A one-dimensional mixture of two Bose gases and two Fermi gases with contact repulsion

Spinless particles fill an infinite line, with ħ = 1, total density 1 and pair potentials λc δ(x − x′). We bound the ground-state energy per particle, E, at λ = 0.02, 0.2, 1 and 5.

Species | Density | Mass | c with A | c with B | c with C | c with D
A (boson) | 0.1 | 1 | 4 | 1 | 2 | 1
B (boson) | 0.6 | 1 | 1 | 2 | 1 | 0
C (fermion) | 0.2 | 1.25 | 2 | 1 | – | 1
D (fermion) | 0.1 | 1 | 1 | 0 | 1 | –

Bounds on E and e(γ) are rounded outwards (lower ones down, upper ones up). Gaps come from the printed numbers.

A Lieb–Liniger gas of density n, inverse mass μ and coupling g has the energy density μn³e(γ)/2, with γ = g/(μn). Here e rises from γ at weak coupling to π²/3, and is enclosed from its integral equation, at the unrounded γ. The lowest state of any symmetry is bosonic, so this is a lower bound for any set of species that share μ and g. Split H into such pieces, where the μ's of those that hold a species add to at most its 1/mass, and the g's of those that hold a pair to at most its λc. The pieces' energies add to a lower bound. Like fermions never meet, so their coupling counts as ∞.

λ | Piece | n | μ | g | γ | e(γ) ≥ | Energy
0.02 | ABC | 0.9 | 0.061 | 0.02 | 0.364 | 0.2795 | 0.006215
0.02 | ACD | 0.4 | 0.02 | 0.02 | 2.50 | 1.211 | 0.000775
0.02 | A | 0.1 | 0.919 | 0.04 | 0.435 | 0.3255 | 0.000150
0.02 | B | 0.6 | 0.939 | 0.02 | 0.0355 | 0.03274 | 0.003320
0.02 | C | 0.2 | 0.719 | ∞ | ∞ | 3.289 | 0.009459
0.02 | D | 0.1 | 0.98 | ∞ | ∞ | 3.289 | 0.001612
So E ≥ 0.02153.
0.2 | ABC | 0.9 | 0.43 | 0.2 | 0.517 | 0.3762 | 0.05896
0.2 | ACD | 0.4 | 0.19 | 0.2 | 2.63 | 1.250 | 0.00760
0.2 | A | 0.1 | 0.38 | 0.4 | 10.5 | 2.346 | 0.00045
0.2 | B | 0.6 | 0.57 | 0.2 | 0.585 | 0.4168 | 0.02566
0.2 | C | 0.2 | 0.18 | ∞ | ∞ | 3.289 | 0.00237
0.2 | D | 0.1 | 0.81 | ∞ | ∞ | 3.289 | 0.00133
So E ≥ 0.0963.
1 | ABC | 0.9 | 0.56 | 1 | 1.98 | 1.044 | 0.2131
1 | ACD | 0.4 | 0.24 | 1 | 10.4 | 2.339 | 0.0180
1 | A | 0.1 | 0.2 | 2 | 100 | 3.162 | 0.0003
1 | B | 0.6 | 0.44 | 1 | 3.79 | 1.539 | 0.0731
1 | D | 0.1 | 0.76 | ∞ | ∞ | 3.289 | 0.0012
So E ≥ 0.305.
5 | ABC | 0.9 | 0.8 | 5 | 6.94 | 2.036 | 0.5937
5 | AD | 0.2 | 0.2 | 5 | 125 | 3.187 | 0.0025
5 | B | 0.6 | 0.2 | 5 | 41.7 | 2.996 | 0.0647
5 | D | 0.1 | 0.8 | ∞ | ∞ | 3.289 | 0.0013
So E ≥ 0.662. Unused coupling: AA 10, AC 5, CD 5.

From above, a group of species shares one Lieb–Liniger wavefunction, with μ averaged over its particles and g over its pairs. Groups that overlap are independent, and add the mean field λc n n′ for each two of their species. Separate domains divide the line; n is then the density inside one, and its energy is weighted by its share.

λ | Group | Domain (share) | n | μ | g | γ | e(γ) ≤ | Energy
0.02 | A | 1 (1) | 0.1 | 1 | 0.08 | 0.800 | 0.5372 | 0.000269
0.02 | B | 1 (1) | 0.6 | 1 | 0.04 | 0.0667 | 0.05966 | 0.006443
0.02 | C | 1 (1) | 0.2 | 0.8 | ∞ | ∞ | 3.290 | 0.010528
0.02 | D | 1 (1) | 0.1 | 1 | ∞ | ∞ | 3.290 | 0.001645
Mean field adds 0.005000, so E ≤ 0.02389.
0.2 | A | 1 (1) | 0.1 | 1 | 0.8 | 8.00 | 2.147 | 0.00107
0.2 | B | 1 (1) | 0.6 | 1 | 0.4 | 0.667 | 0.4641 | 0.05012
0.2 | C | 1 (1) | 0.2 | 0.8 | ∞ | ∞ | 3.290 | 0.01053
0.2 | D | 1 (1) | 0.1 | 1 | ∞ | ∞ | 3.290 | 0.00165
Mean field adds 0.05000, so E ≤ 0.1134.
1 | AC | 1 (1) | 0.3 | 13/15 | ∞ | ∞ | 3.290 | 0.0385
1 | B | 1 (1) | 0.6 | 1 | 2 | 3.33 | 1.436 | 0.1551
1 | D | 1 (1) | 0.1 | 1 | ∞ | ∞ | 3.290 | 0.0016
Mean field adds 0.2100, so E ≤ 0.406.
5 | A | 1 (0.12) | 5/6 | 1 | 20 | 24.0 | 2.807 | 0.0975
5 | B | 2 (0.65) | 12/13 | 1 | 10 | 10.8 | 2.367 | 0.6051
5 | D | 2 (0.65) | 2/13 | 1 | ∞ | ∞ | 3.290 | 0.0039
5 | C | 3 (0.23) | 20/23 | 0.8 | ∞ | ∞ | 3.290 | 0.1990
So E ≤ 0.906.

Method | λ = 0.02 | λ = 0.2 | λ = 1 | λ = 5
E ≥, pieces of one species (0.03 s per λ) | 0.01888 | 0.0633 | 0.168 | 0.297
E ≥, pieces of up to two species (0.09 s) | 0.02128 | 0.0932 | 0.283 | 0.558
E ≥, pieces of up to three species (0.1 s) | 0.02153 | 0.0963 | 0.305 | 0.662
E ≥, pieces of up to four species (0.1 s) | 0.02153 | 0.0963 | 0.305 | 0.662
E ≤, all independent | 0.02389 | 0.1134 | 0.419 | 1.548
E ≤, one group | 1.57914 | 1.5792 | 1.580 | 1.580
E ≤, all apart | 0.10979 | 0.3186 | 0.720 | 1.246
E ≤, best grouping | 0.02389 | 0.1134 | 0.406 | 0.906
best gap/upper bound | 9.9% | 15% | 25% | 27%